Classical Heisenberg spins on the spinel cation lattice, with J₁, J₂, J₃ and J₄

The infinite spinel cation lattice has sites (1,1,−3), (3,−1,−1) of type A and (0,0,0), (2,2,0), (2,0,2), (0,2,2) of type B, repeated with periods (4,4,0), (4,0,4) and (0,4,4), with metric R² = x² + y² + z². Each site has a classical unit vector S in three dimensions, and H = Σ J Sᵢ·Sⱼ, counting each pair once, with couplings labelled by symmetry class.

class | R² | example | pairs per site
1 | 8 | (0,0,0) to (2,2,0), B–B | 2
2 | 11 | (−3,1,1) to (0,0,0), A–B | 4
3 | 12 | (−1,3,−1) to (−3,1,1), A–A | 2/3
4 | 24 | (0,0,0) to (4,−2,2), B–B | 4

Bound the ground-state energy per site, E₀, for (J₁, J₂, J₃, J₄) = (12, −5, −13, 10), (−12, 7, 3, 1), (4, −2, 1, −1) and (8, 3, 4, 1).

Decimal bounds are rounded outwards (lower ones down, upper ones up). Gaps come from the printed bounds.

The Luttinger–Tisza method relaxes |S| = 1 on every site to ⟨|S|²⟩ = 1 on average. The energy is then a quadratic form in Fourier modes, so E₀ ≥ min λ(k), where λ is the lowest eigenvalue of Λ = ½ Σ J e^(ik·r), summed over the separations r from one sublattice to another. Here k·r = ux + vy + wz, and the sublattices are those of (1,1,−3), (3,−1,−1), (0,0,0), (0,2,2), (2,0,2) and (2,2,0). The nonzero upper entries are
Λ₁₂ = 2J₃(cos 2u cos 2v cos 2w + i sin 2u sin 2v sin 2w)
Λ₁₃ = (1/2)J₂(e^(i(3u−v−w)) + e^(i(−u+3v−w)) + e^(i(−u−v+3w)))
Λ₁₄ = (1/2)J₂(e^(i(3u+v+w)) + e^(i(−u+v−3w)) + e^(i(−u−3v+w)))
Λ₁₅ = (1/2)J₂(e^(i(u+3v+w)) + e^(i(u−v−3w)) + e^(i(−3u−v+w)))
Λ₁₆ = (1/2)J₂(e^(i(u+v+3w)) + e^(i(u−3v−w)) + e^(i(−3u+v−w)))
Λ₂₃ = (1/2)J₂(e^(i(u+v−3w)) + e^(i(u−3v+w)) + e^(i(−3u+v+w)))
Λ₂₄ = (1/2)J₂(e^(i(u+3v−w)) + e^(i(u−v+3w)) + e^(i(−3u−v−w)))
Λ₂₅ = (1/2)J₂(e^(i(3u+v−w)) + e^(i(−u+v+3w)) + e^(i(−u−3v−w)))
Λ₂₆ = (1/2)J₂(e^(i(3u−v+w)) + e^(i(−u+3v+w)) + e^(i(−u−v−3w)))
Λ₃₄ = J₁ cos(2v+2w) + J₄(cos(4u+2v−2w) + cos(4u−2v+2w))
Λ₃₅ = J₁ cos(2u+2w) + J₄(cos(2u+4v−2w) + cos(2u−4v−2w))
Λ₃₆ = J₁ cos(2u+2v) + J₄(cos(2u−2v+4w) + cos(2u−2v−4w))
Λ₄₅ = J₁ cos(2u−2v) + J₄(cos(2u+2v+4w) + cos(2u+2v−4w))
Λ₄₆ = J₁ cos(2u−2w) + J₄(cos(2u+4v+2w) + cos(2u−4v+2w))
Λ₅₆ = J₁ cos(2v−2w) + J₄(cos(4u+2v+2w) + cos(4u−2v−2w))

Symmetric points of the zone, with some exact eigenvalues, are:
k₁ = (0°, 0°, 0°): −J₁ − 2J₄ (×3), −2J₃, and two more
k₂ = (45°, 0°, 0°): 2J₄ − J₁ (×2), and four more
k₃ = (45°, 22.5°, 0°): J₁ − 2J₄ (×2), and four more
k₄ = (22.5°, 22.5°, 22.5°): −J₁ (×2), and four more

For (12, −5, −13, 10), in terms of each class's mean C = ⟨Sᵢ·Sⱼ⟩, the energy per site is E = 24C₁ − 20C₂ − (26/3)C₃ + 40C₄ ≥ −278/3. A squared sum of the spins a, b, c, … of a cluster is never negative, and averaging it over the cluster's symmetry images constrains these means. Brackets give the classes of its pairs. Elaborate squares can do better than simple ones, but are listed only where they match the best bound from λ.
On the tetrahedron a (−2,−2,0), b (0,0,0), c (2,0,2), d (0,2,2) [ab, bc, bd, cd in class 1; ac, ad in 4], ⟨|a + b + c + d|²⟩ = 4 + 8C₁ + 4C₄, so L₁ = 1 + 2C₁ + C₄ ≥ 0.
On the 5-site cluster a (0,−2,−2), b (3,−1,−1), c (0,0,0), d (2,2,0), e (2,0,2) [ac, cd, ce, de in 1; ab, bc, bd, be in 2; ad, ae in 4], L₂ = ⟨|a − b + c + d + e|²⟩ = 5 + 8C₁ − 8C₂ + 4C₄ ≥ 0.
On (−4,2,−2), (0,0,0), (−2,4,2) [all pairs in class 4], ⟨|a + b + c|²⟩ = 3 + 6C₄, so L₃ = 1 + 2C₄ ≥ 0. So E + 223/6 = 2L₁ + (5/2)L₂ + 14L₃ + (26/3)(1 − C₃) ≥ 0.
In floating point, λ = −32, −10.4031, −8, −18.9399 at the symmetric points. The least found is −33.6331, at k = (18.4°, 0°, 0°). A grid of N steps along each reciprocal period misses at most B(2π/N)²/8, where B sums bounds on Λ's second derivatives in those phases. With B = 6021/64, the grids N = 8, 64, 8192 (refined only where needed, in interval arithmetic) have the least λ = −33.2792, −33.6328, −33.63308, and so prove E₀ ≥ −40.6, −33.75, −33.6331, in 3 s. The eigenvector there would need |S|² = (0.002, 0.002, 1.499, 1.499, 1.499, 1.499) on the sublattices.
Lyons and Kaplan fix ⟨|S|²⟩ on each type of site, so a shift of Λ’s diagonal that sums to zero costs unit spins nothing. Adding −25/9 on A and 25/18 on B lifts the least λ to −32.2490, at k₁. With B = 6021/64, the grid N = 8192 has the least λ = −32.24899, and so proves E₀ ≥ −32.2490, in 2 s.
Coplanar spins at azimuth k·r + φ on the site at r (one φ for each sublattice), with k = (0°, 0°, 0°), φ = (0°, 0°, 180°, 0°, 76.4°, −76.4°), all at polar angle 90° (as whenever none is given), have C = (−0.314903, 0.117571, 1, −0.314903) and E ≤ −31.1718. Noncoplanar spins with k = (0°, 0°, 18.4°), φ = (180°, 0°, 90°, −90°, −90°, 90°) and polar angles (2.1°, 2.1°, 83.4°, 83.4°, 83.4°, 83.4°) have C = (−0.184628, 0.117164, 0.997582, −0.420688) and E ≤ −32.2475. So −32.2490 ≤ E₀ ≤ −32.2475. Relative to the size of the upper bound, the gaps were 187% (bonds), 15% (squares), 4.3% (Luttinger–Tisza) and 0.0047% (Lyons–Kaplan).

For (−12, 7, 3, 1), E = −24C₁ + 28C₂ + 2C₃ + 4C₄ ≥ −58.
On (−1,3,−1), (0,0,0), (−3,1,1) [ab, bc in 2; ac in 3], ⟨|a + 2b + c|²⟩ = 6 + 8C₂ + 2C₃, so L₄ = 3 + 4C₂ + C₃ ≥ 0.
On (0,0,0), (−3,1,1), (−2,4,2) [ab, bc in 2; ac in 4], ⟨|a + 2b + c|²⟩ = 6 + 8C₂ + 2C₄, so L₅ = 3 + 4C₂ + C₄ ≥ 0. So E + 46 = 2L₄ + 4L₅ + 24(1 − C₁) + 4(1 + C₂) ≥ 0.
Here λ = −46.7275, −16.8995, −14, −27.0554 at the symmetric points. The least found is −46.7275, at k₁. That is weaker than the bound so far. The eigenvector at (0°, 0°, 0°) would need |S|² = (0.72, 0.72, 1.14, 1.14, 1.14, 1.14) on the sublattices.
Adding −10 on A and 5 on B lifts the least λ to −46, at k₁.
Collinear spins with k = (0°, 0°, 0°), φ = (0°, 0°, 180°, 180°, 180°, 180°) have C = (1, −1, 1, 1) and E = −46. So E₀ = −46. The gaps were 26% (bonds) and 0 (squares).

For (4, −2, 1, −1), E = 8C₁ − 8C₂ + (2/3)C₃ − 4C₄ ≥ −62/3.
On the regular tetrahedron a (0,0,0), b (2,2,0), c (2,0,2), d (0,2,2) [all pairs in class 1], ⟨|a + b + c + d|²⟩ = 4 + 12C₁, so L₆ = 1 + 3C₁ ≥ 0.
On the tetrahedron a (3,−1,−1), b (0,0,0), c (2,2,0), d (2,0,2) [bc, bd, cd in 1; ab, ac, ad in 2], ⟨|b + c + d − a|²⟩ = 4 + 6C₁ − 6C₂, so L₇ = 2 + 3C₁ − 3C₂ ≥ 0.
On the tetrahedron a (3,−1,−1), b (0,0,0), c (1,−3,1), d (2,0,2) [bd in 1; ab, ad, bc, cd in 2; ac in 3], ⟨|b + d − a − c|²⟩ = 4 + 2C₁ − 8C₂ + 2C₃, so L₈ = 2 + C₁ − 4C₂ + C₃ ≥ 0.
On a (0,−2,−2), b (6,−2,0), c (0,0,0), d (2,2,0), e (4,−2,2), f (2,0,2) [ac, be, cd, cf, df, ef in 1; ad, af, bf, ce, de in 4; ae, bd in a further class 6′, with R² = 32; ab, bc in a further class 7, with R² = 40], ⟨|c + d + f − a − b − e|²⟩ = 6 + 4C₁ − 10C₄, so L₉ = 3 + 2C₁ − 5C₄ ≥ 0. So E + 334/45 = (2/15)L₆ + (16/9)L₇ + (2/3)L₈ + (4/5)L₉ ≥ 0.
Here λ = −4.7178, −6, −6.6056, −4 at the symmetric points. The least found is −7.2176, at k = (30.6°, 30.6°, 0°). With B = 465/32, the grids N = 8, 64, 8192 have the least λ = −7.1008, −7.2160, −7.21758, and so prove E₀ ≥ −8.3, −7.234, −7.2176, in 5 s. The eigenvector there would need |S|² = (0.34, 0.34, 2.29, 0.37, 0.37, 2.29) on the sublattices.
Adding −78/25 on A and 39/25 on B lifts the least λ to −6.6020, at k = (29.6°, 29.6°, 0°). With B = 465/32, the grid N = 8192 has the least λ = −6.6020, and so proves E₀ ≥ −6.6021, in 5 s. The eigenvector there would need |S|² = (1.00, 1.00, 1.75, 0.25, 0.25, 1.75) on the sublattices.
Coplanar spins with k = (0°, −58.9°, −31.1°), φ = (0°, 180°, 29.5°, −29.5°, −90°, 90°) have C = (−0.33311, 0.24386, 0.21752, 0.30166) and E ≤ −5.6773. Noncoplanar spins with k = (45°, 22.5°, 0°), φ = (0°, 180°, −22.5°, 112.5°, −112.5°, 22.5°) and polar angles (59.7°, 0°, 69.5°, 69.5°, 69.5°, 69.5°) have C = (−0.16981, 0.39823, 0.50453, 0.41510) and E ≤ −5.8683. Noncoplanar spins, optimized in the 24-site cell with periods (8,0,0), (0,8,0), (4,4,8) (directions not listed), have C = (−0.22470, 0.35480, 0.39143, 0.38765) and E ≤ −5.9256. So −6.6021 ≤ E₀ ≤ −5.9256. The gaps were 249% (bonds), 25% (squares), 22% (Luttinger–Tisza) and 11% (Lyons–Kaplan).

For (8, 3, 4, 1), E = 16C₁ + 12C₂ + (8/3)C₃ + 4C₄ ≥ −104/3.
On a (−2,−2,0), b (0,0,0), c (−3,1,1), d (0,2,2), e (−1,−1,3) [ab, bd in 1; ac, ae, bc, be, cd, de in 2; ce in 3; ad in 4], L₁₀ = ⟨|a + b + c + d + e|²⟩ = 5 + 4C₁ + 12C₂ + 2C₃ + 2C₄ ≥ 0. So E + 31/3 = 2L₁ + (8/3)L₆ + L₁₀ + (2/3)(1 + C₃) ≥ 0.
Here λ = −10, −6, −7.2426, −8 at the symmetric points. The least found is −10, at k₁. With B = 1467/64, the grids N = 8, 64, 8192 each have the least λ = −10, and so prove E₀ ≥ −11.8, −10.028, −10.0001, in 1 s.
Adding −9/8 on A and 9/16 on B lifts the least λ to −9.5088, at k = (4.9°, 0°, 0°). With B = 1467/64, the grid N = 8192 has the least λ = −9.5088, and so proves E₀ ≥ −9.5089, in 4 s.
Coplanar spins with k = (4.9°, 0°, 0°), φ = (0°, 180°, 90°, 90°, −90°, −90°) have C = (−0.32361, −0.02764, −0.98541, −0.34292) and E ≤ −9.5088. So −9.5089 ≤ E₀ ≤ −9.5088. The gaps were 265% (bonds), 8.7% (squares), 5.2% (Luttinger–Tisza) and 0.0011% (Lyons–Kaplan, all from the grid and rounding).